Density-matrix bounds for the nitronium ion (NO₂⁺) as its N–O bonds stretch, (12e, 10o)

The model geometry is linear, with these bond lengths in Å: each N–O 1.11. From there N–O1 and N–O2 are set to r = 0.9, 1.11, 1.3, 1.6, 1.9, 2.2 and 2.8 Å, the pieces moving rigidly. At each point H is the Coulomb Hamiltonian of 12 electrons in the 10 natural orbitals of a ¹Ag CASSCF/def2-SVP solution, with 5 inner orbitals (3 ag, 2 b₁u) kept full. The orbitals are instead those of ¹Au at 1.9, 2.2 and 2.8 Å. This finite model is defined by its integrals in double precision, and its lower bounds say nothing about the continuum.

Orbitals at 1.11 Å (D2h labels; main atomic weights):
1 (ag): σ(N–O); O 2p 58%, N 2s 39%
2 (b₁u): σ(N–O); O 2p 59%, N 2p 38%
3 (b₂u), 4 (b₃u): π(N–O); N 2p 52%, O 2p 46%
5 (b₂g), 6 (b₃g): nonbonding π; O 2p 99%
7 (b₂u), 8 (b₃u): π*(N–O); O 2p 51%, N 2p 47%
9 (ag): σ*(N–O); N 2s 51%, O 2p 36%
10 (b₁u): σ*(N–O); N 2p 40%, O 2p 29%, non-valence 12%

E(r) is H's lowest singlet eigenvalue, in millihartree (mEh) from −203.504 hartree. The correlation energy will mean its depth below Φ, the closed-shell determinant of these orbitals with most weight in that state (or the lowest, where none has any). How do the lower bounds hold up along this path, and do MP2 or coupled cluster fall below them?

Energy bounds are rounded outwards (lower ones down, upper ones up), and MP2, CCSD and CCSD(T) energies towards E. The bounds' gaps, and the percentages that follow, come from the printed numbers.

⟨H⟩ is linear in the one- and two-electron density matrices (the moments), so its minimum under conditions that every state obeys is a lower bound, here certified in interval arithmetic. The minimizing moments are called the optimum. With annihilators a, occupations n = a†a and their total N, ⟨B†B⟩ ≥ 0 for any linear combination B of monomials aa (D), a†a† (Q) or a†a (G). For aaa (T1) or a†aa (T2), the three-electron terms cancel in ⟨B†B + BB†⟩ ≥ 0. The moments are spin-invariant, and obey the sum rules ⟨X(N − 12)⟩ = ⟨XS_z⟩ = 0 for X = 1 or a†a.

Full CI gives the trial state Ψ, which is numerically exact, so the gaps below are the lower bounds' own slack.
r | state | natural occupations | weight of Φ | correlation energy | E ≤
0.9 Å | ¹Ag | 1.99 1.99 1.99 1.99 1.97 1.97 0.05 0.05 0.01 0.01 | 0.95 | 162 | 176.642
1.11 Å | ¹Ag | 1.98 1.97 1.97 1.97 1.93 1.93 0.10 0.10 0.03 0.02 | 0.89 | 254 | −253.947
1.3 Å | ¹Ag | 1.96 1.94 1.94 1.94 1.89 1.89 0.17 0.17 0.07 0.03 | 0.80 | 350 | −168.17
1.6 Å | ¹Ag | 1.94 1.84 1.84 1.84 1.80 1.80 0.36 0.36 0.17 0.07 | 0.61 | 486 | 57.4
1.9 Å | ¹Au | 1.99 1.95 1.91 1.25 1.25 1.02 1.02 0.74 0.74 0.15 | < 0.01 | 462 | 132.0
2.2 Å | ¹Au | 1.99 1.93 1.93 1.13 1.13 1.01 1.01 0.86 0.86 0.15 | < 0.01 | 437 | 151.3
2.8 Å | ¹Au | 1.98 1.97 1.95 1.04 1.04 1.00 1.00 0.96 0.96 0.10 | < 0.01 | 408 | 203.4
At 1.9 Å, 2.2 Å and 2.8 Å, Φ is a poor reference. It may lie well above the Hartree–Fock determinant, which would make the relative gaps there look smaller.

Lower bounds, with each gap as a share of the correlation energy:
r | DQ | DQG | DQG+T1 | DQG+T1+T2
0.9 Å | −556 (452%) | 161.97 (9.1%) | 167.30 (5.8%) | 176.208 (0.27%)
1.11 Å | −1685 (563%) | −282.0 (11%) | −273.48 (7.7%) | −255.730 (0.70%)
1.3 Å | −2568 (686%) | −216.7 (14%) | −204.4 (10%) | −173.72 (1.6%)
1.6 Å | −3104 (650%) | −33.6 (19%) | −15.8 (15%) | 35.6 (4.5%)
1.9 Å | −3355 (755%) | 33.1 (21%) | 50.2 (18%) | 93.2 (8.4%)
2.2 Å | −3408 (814%) | 58.9 (21%) | 71.4 (18%) | 97.7 (12%)
2.8 Å | −3430 (891%) | 91.5 (27%) | 96.6 (26%) | 103.7 (24%)
mean seconds | 0.09 | 0.1 | 0.4 | 2.7

Next is the DQG optimum, uncertified. An eigenvalue is the least value of a condition's mean square over B with coefficients of norm 1 (– if above −10⁻⁵). At 1.6 Å, 1.9 Å, 2.2 Å and 2.8 Å another singlet is so close that the optimum may resemble a mixture of states.
r | DQG gap | largest difference from Ψ's occupations | T1 eigenvalue | T2 eigenvalue | gap closed by T1
0.9 Å | 14.672 | 0.0060 | −0.0025 | −0.0040 | 36%
1.11 Å | 28.053 | 0.018 | −0.0067 | −0.010 | 30%
1.3 Å | 48.53 | 0.032 | −0.012 | −0.023 | 25%
1.6 Å | 91.0 | 0.21 | −0.037 | −0.064 | 20%
1.9 Å | 98.9 | 0.32 | −0.065 | −0.12 | 17%
2.2 Å | 92.4 | 0.30 | −0.097 | −0.20 | 14%
2.8 Å | 111.9 | 0.58 | −0.095 | −0.20 | 4.6%

At 1.11 Å, Ψ has the leading weights |2222220000⟩ 0.885, |2222111100⟩ 0.025, |2222202000⟩ 0.013 (digits are occupations of that point's natural orbitals, in order). The DQG optimum violates T1, for example on orbitals 2 [σ(N–O)] and 9, 10 [σ*(N–O)]. For B = a₁₀↑a₉↑a₂↑ (braces are anticommutators), {B†, B} = n₂↑n₉↑n₁₀↑ + (1−n₂↑)(1−n₉↑)(1−n₁₀↑) = 1 − n₂↑ − n₉↑ − n₁₀↑ + n₂↑n₉↑ + n₂↑n₁₀↑ + n₉↑n₁₀↑ has the rounded mean 0.000 in Ψ, but −0.002 in that optimum. Alone, this inequality gives E ≥ −281.3, closing 2.5% of the gap.

That optimum also violates T2, for example on orbitals 2 [σ(N–O)] and 9, 10 [σ*(N–O)]. Take B₁ = a†₂↓a₁₀↑a₉↑ and B₂ = a†₉↓a₁₀↑a₂↑.
rounded mean of | Ψ | DQG
{B₁†, B₁} = (1−n₂↓)n₉↑n₁₀↑ + n₂↓(1−n₉↑)(1−n₁₀↑) = n₂↓ − n₂↓n₉↑ − n₂↓n₁₀↑ + n₉↑n₁₀↑ | 0.9654 | 0.9664
{B₂†, B₂} = n₂↑(1−n₉↓)n₁₀↑ + (1−n₂↑)n₉↓(1−n₁₀↑) | 0.0033 | 0.0009
{B₁†, B₂} = −[n₁₀↑ + (1−n₁₀↑)]a†₉↑a†₉↓a₂↓a₂↑ = −a†₉↑a†₉↓a₂↓a₂↑ | 0.0381 | 0.0529
In the last column the cross term's size exceeds the Cauchy–Schwarz limit √(0.9664×0.0009) = 0.0295. For B = B₁ − 12B₂, ⟨B†B + BB†⟩ = 0.9664 + 144×0.0009 − 24×0.0529 = −0.1736, against 0.5262 in Ψ. Alone, this 2×2 block gives E ≥ −281.8, closing 0.7% of the gap.

At 2.8 Å, where the DQG gap is largest in mEh, Ψ has the leading weights |2222210100⟩ 0.049, |2222201010⟩ 0.049, |2222121000⟩ 0.047. The DQG optimum violates T1, for example on orbitals 4, 5 [π(N–O)], 6, 7 [nonbonding π] and 9 [π*(N–O)]. Take B₁ = a₉↑a₅↑a₄↑ and B₂ = a₉↑a₇↑a₆↑.
rounded mean of | Ψ | DQG
{B₁†, B₁} = n₄↑n₅↑n₉↑ + (1−n₄↑)(1−n₅↑)(1−n₉↑) = 1 − n₄↑ − n₅↑ − n₉↑ + n₄↑n₅↑ + n₄↑n₉↑ + n₅↑n₉↑ | 0.126 | 0.043
{B₂†, B₂} = n₆↑n₇↑n₉↑ + (1−n₆↑)(1−n₇↑)(1−n₉↑) | 0.129 | 0.016
{B₁†, B₂} = [n₉↑ + (1−n₉↑)]a†₄↑a†₅↑a₇↑a₆↑ = a†₄↑a†₅↑a₇↑a₆↑ | −0.042 | 0.088
In the last column the cross term's size exceeds the Cauchy–Schwarz limit √(0.043×0.016) = 0.026. For B = B₁ − B₂, ⟨B†B + BB†⟩ = 0.043 + 0.016 − 2×0.088 = −0.117, against 0.339 in Ψ. Alone, this 2×2 block gains next to nothing.

That optimum also violates T2, for example on orbitals 4, 5 [π(N–O)], 6, 7 [nonbonding π] and 8 [π*(N–O)]. Take B₁ = a†₆↓a₈↑a₄↑ and B₂ = a†₅↓a₈↑a₇↑.
rounded mean of | Ψ | DQG
{B₁†, B₁} = n₄↑(1−n₆↓)n₈↑ + (1−n₄↑)n₆↓(1−n₈↑) = n₆↓ − n₄↑n₆↓ + n₄↑n₈↑ − n₆↓n₈↑ | 0.086 | 0.030
{B₂†, B₂} = (1−n₅↓)n₇↑n₈↑ + n₅↓(1−n₇↑)(1−n₈↑) | 0.109 | −0.001
{B₁†, B₂} = [n₈↑ + (1−n₈↑)]a†₄↑a†₅↓a₇↑a₆↓ = a†₄↑a†₅↓a₇↑a₆↓ | 0.042 | 0.096
The last column's −0.001 for B₂ is already impossible, and the cross term makes it worse. For B = B₁ − B₂, ⟨B†B + BB†⟩ = 0.030 − 0.001 − 2×0.096 = −0.163, against 0.111 in Ψ. Alone, this 2×2 block gains next to nothing.

MP2, CCSD (iterated from the CISD amplitudes) and CCSD(T) are floating-point values for the same H, on the restricted Hartree–Fock solution that Φ relaxes to. A value below a lower bound is marked with the first rung that shows it. A – means that the method was not run, the reference being too poor, or did not converge. A ? means that the printed bounds do not decide. Unmarked values lie above E.
r | HOMO–LUMO gap (hartree) | MP2 | CCSD | CCSD(T)
0.9 Å | 1.11 | 183.6 | 182.2 | 176.89
1.11 Å | 0.76 | −256.0 < DQG+T1+T2 | −236.9 | −253.961 ?
1.3 Å | 0.58 | −181.9 < DQG+T1+T2 | −131.5 | −168.75 ?
1.6 Å | 0.44 | 156.8 | 129.0 | 66.6
1.9 Å | – | – | – | –
2.2 Å | – | – | – | –
2.8 Å | – | – | – | –
MP2 is below this H's exact energy at 1.11 Å and 1.3 Å, at 1.3 Å by at least −173.72 − (−181.9) = 8.18 mEh (2.3% of the correlation energy).

One point's lower bound and another's upper bound enclose E(2.8 Å) − E(1.11 Å), which the trial energies put at 457.347.
conditions | at least | at most | width over that
DQG | 91.5 − (−253.947) = 345.447 | 203.4 − (−282.0) = 485.4 | 31%
DQG+T1 | 96.6 − (−253.947) = 350.547 | 203.4 − (−273.48) = 476.88 | 28%
DQG+T1+T2 | 103.7 − (−253.947) = 357.647 | 203.4 − (−255.730) = 459.13 | 22%
DQG proves that 1.11 Å is the lowest of these points in this orbital space, whereas DQ cannot rule out 0.9 Å, 1.3 Å, 1.6 Å, 1.9 Å, 2.2 Å or 2.8 Å.